Error bounds on the valence population of P in CP⁺

CP⁺ has a bond of 1.55 Å, with z pointing from C to P. Ĥ is the Coulomb Hamiltonian of 8 electrons (12 more are frozen) in 8 orbitals: 5σ² 6σ² 2π⁴ of Hartree–Fock (RHF) in cc-pVTZ, and the 4 virtual combinations closest to the STO-3G space. Its rounded integrals define a finite-basis problem, not the continuum one. Energies are in mEh, with totals counted from E(RHF) = −378.033 Eh. The Fock levels are 5σ −1275 (55% on C), 6σ −857 (74% on P), 2π −709 (58% on C), 7σ −349 (74% on C), 3π −140 (58% on P) and 8σ 351 (56% on P). Percentages are uncertified weights of orbitals on atoms and, below, of vectors in excitations i → a of the RHF determinant (only the largest are listed).

ψ is the lowest of 492 ¹A₁ states (in C₂v), and A is the valence population of P, the number of electrons in its atomic orbitals. Operators are projected on these states. Atomic orbitals are the valence STO-3G functions, projected on the active orbitals and Löwdin-orthogonalized. Enclose ⟨A⟩ in ψ from the means E, a and standard deviations σ, Δ of Ĥ, A in trial states φ: configuration interaction truncated by excitation rank. A sharp floor under the second level may be used. Bounds are rounded outwards. Widths are taken from the printed bounds; other table entries, intermediate steps and diagnostics use unrounded values.

As an exception, ratios quoted in the text come from the printed numbers. Bounds on sin θ are rounded up, and the worst-case cos θ down.

The one-electron matrix of A has the rounded eigenvalues 0 (×4), 1 (×4). Filling the unrounded ones from either end with 4 pairs gives A₋ = 0 ≤ A ≤ A₊ = 8. Shell by shell, RHF gives 2×0.4468 (5σ) + 2×0.7404 (6σ) + 4×0.4200 (2π) ≈ 4.05. The determinant's Δ² = 4×0.494² (2π → 3π) + 2×0.389² (5σ → 8σ) + 2×0.309² (6σ → 7σ) + … ≈ 1.22², and its σ² = 418² is 37% 2π² → 3π², 22% 6σ 2π → 7σ 3π and 12% 5σ 2π → 3π 8σ. The second ¹A₁ level (87% 2π² → 7σ²), rounded down, is β = −53. A verified Cholesky factorization of Ĥ − β plus a rank-one term proves that only ψ lies below it (this step needs the whole matrix, and is not timed below).

Write ψ = φ cos θ + χ sin θ, with χ ⊥ φ. Any admixture of levels above β adds to the spread of φ's energy, so (Temple, Eckart) tan θ ≤ σ/(β − E), which for CISDTQ is 71.97/(−53 + 163.4): at worst, sin θ = 0.5462 and cos θ = 0.8376. If B ⪰ 0 has mean b in φ, Cauchy–Schwarz gives ⟨B⟩ ≥ ⟨ψ|B|φ⟩²/b ≥ (b cos θ − Δ sin θ)²/b for a positive bracket (Weinhold). Here a = 4.070 and Δ = 0.8787. For B = A the bracket is 4.070×0.8376 − 0.8787×0.5462 = 2.929, so ⟨A⟩ ≥ 2.929²/4.070 ≈ 2.10. For B = 8 − A the bracket is 3.930×0.8376 − 0.8787×0.5462 = 2.812, so ⟨A⟩ ≤ 8 − 2.812²/3.930 ≈ 5.99.

The same steps for each trial state, with the milliseconds taken to find it, give:
φ | dimension | ms | E | σ | a | Δ | sin θ ≤ | lower | upper
RHF | 1 | <0.1 | 0.0 | 418 | 4.055 | 1.22 | no bound, as E > β | – | –
CISD | 51 | 0.2 | −138.2 | 206 | 4.068 | 0.967 | 0.924 | 0.10 | 7.91
CISDT | 159 | 0.7 | −145.3 | 179 | 4.074 | 0.952 | 0.890 | 0.25 | 7.77
CISDTQ | 333 | 3 | −163.4 | 72.0 | 4.070 | 0.879 | 0.547 | 2.10 | 5.99
CISDTQ5 | 441 | 6 | −164.8 | 44.0 | 4.073 | 0.870 | 0.367 | 2.95 | 5.17
CISDTQ56 | 485 | 7 | −165.6 | 8.64 | 4.072 | 0.863 | 0.0766 | 3.91 | 4.23

Every interval contains the RHF value, 4.055, so the direction of the correlation shift is not decided. The net charge on P, 5 − ⟨A⟩, lies in [0.77, 1.09]. The width at CISDTQ56 is 18 times 0.0174, the distance from RHF's 4.0546 to the uncertified true 4.0720.

Diagonalization (uncertified) gives E₀ = −165.67 and ⟨A⟩ = 4.0720, and locates the slack. For some of the trial states, the table compares the bound on sin θ that an exact E₀ would allow with the true value, and then shows what the error χ is made of and how much it changes ⟨A⟩:
φ | E − E₀ | Eckart's √((E − E₀)/(β − E₀)) | true sin θ | χ | unsigned cosine of χ and (A − a)φ | linear term, sin 2θ ⟨χ, Aφ⟩ | ⟨A⟩ − a
CISDTQ | 2.3 | 0.15 | 0.038 | 50% 5-fold excitations | 0.028 | 0.0018 | 0.0016
CISDTQ5 | 0.87 | 0.088 | 0.022 | 87% 6-fold excitations | 0.026 | −0.0010 | −0.00090
CISDTQ56 | 0.021 | 0.014 | 0.0025 | 84% 7-fold excitations | 0.015 | 6.5×10⁻⁵ | 6.3×10⁻⁵

At CISDTQ5, the bound on sin θ is 17 times the truth: it allows for an error only 113 above E₀, while the root-mean-square excitation is 2000. For CISDTQ5, (A − a)φ is 69% singles and χ mainly 6-fold excitations, and taking the two as parallel overstates the linear term 38-fold.

With CISDTQ56's sin θ ≤ 0.0766, other observables are bounded too:
observable | range | RHF | a | Δ | lower | upper
spatial extent, Σr² over the 8 active electrons, about the centre of nuclear charge (in a₀²) | [33.3, 63.7] | 47.3 | 47.5 | 3.97 | 46.7 | 48.2
C–P spin correlation, the scalar product of the valence spins on the two atoms | [−6, 0] | −1.12 | −1.94 | 1.54 | −2.20 | −1.70

Varying C–P, with new orbitals, CISDTQ56 gives:
C–P | β − E | σ | sin θ ≤ | range | a | Δ | lower | upper
1.30 Å | 165 | 5.55 | 0.0336 | [0, 8] | 3.94 | 0.949 | 3.87 | 4.01
1.55 Å | 113 | 8.64 | 0.0766 | [0, 8] | 4.07 | 0.863 | 3.91 | 4.23
1.80 Å | 33 | 10.1 | 0.293 | [0, 8] | 4.16 | 0.766 | 3.38 | 4.91
2.10 Å | 3 | 2.72 | 0.695 | [0, 8] | 4.22 | 0.657 | 1.57 | 6.65
2.50 Å | 4 | 3.12 | 0.642 | [0, 8] | 4.25 | 0.546 | 1.99 | 6.30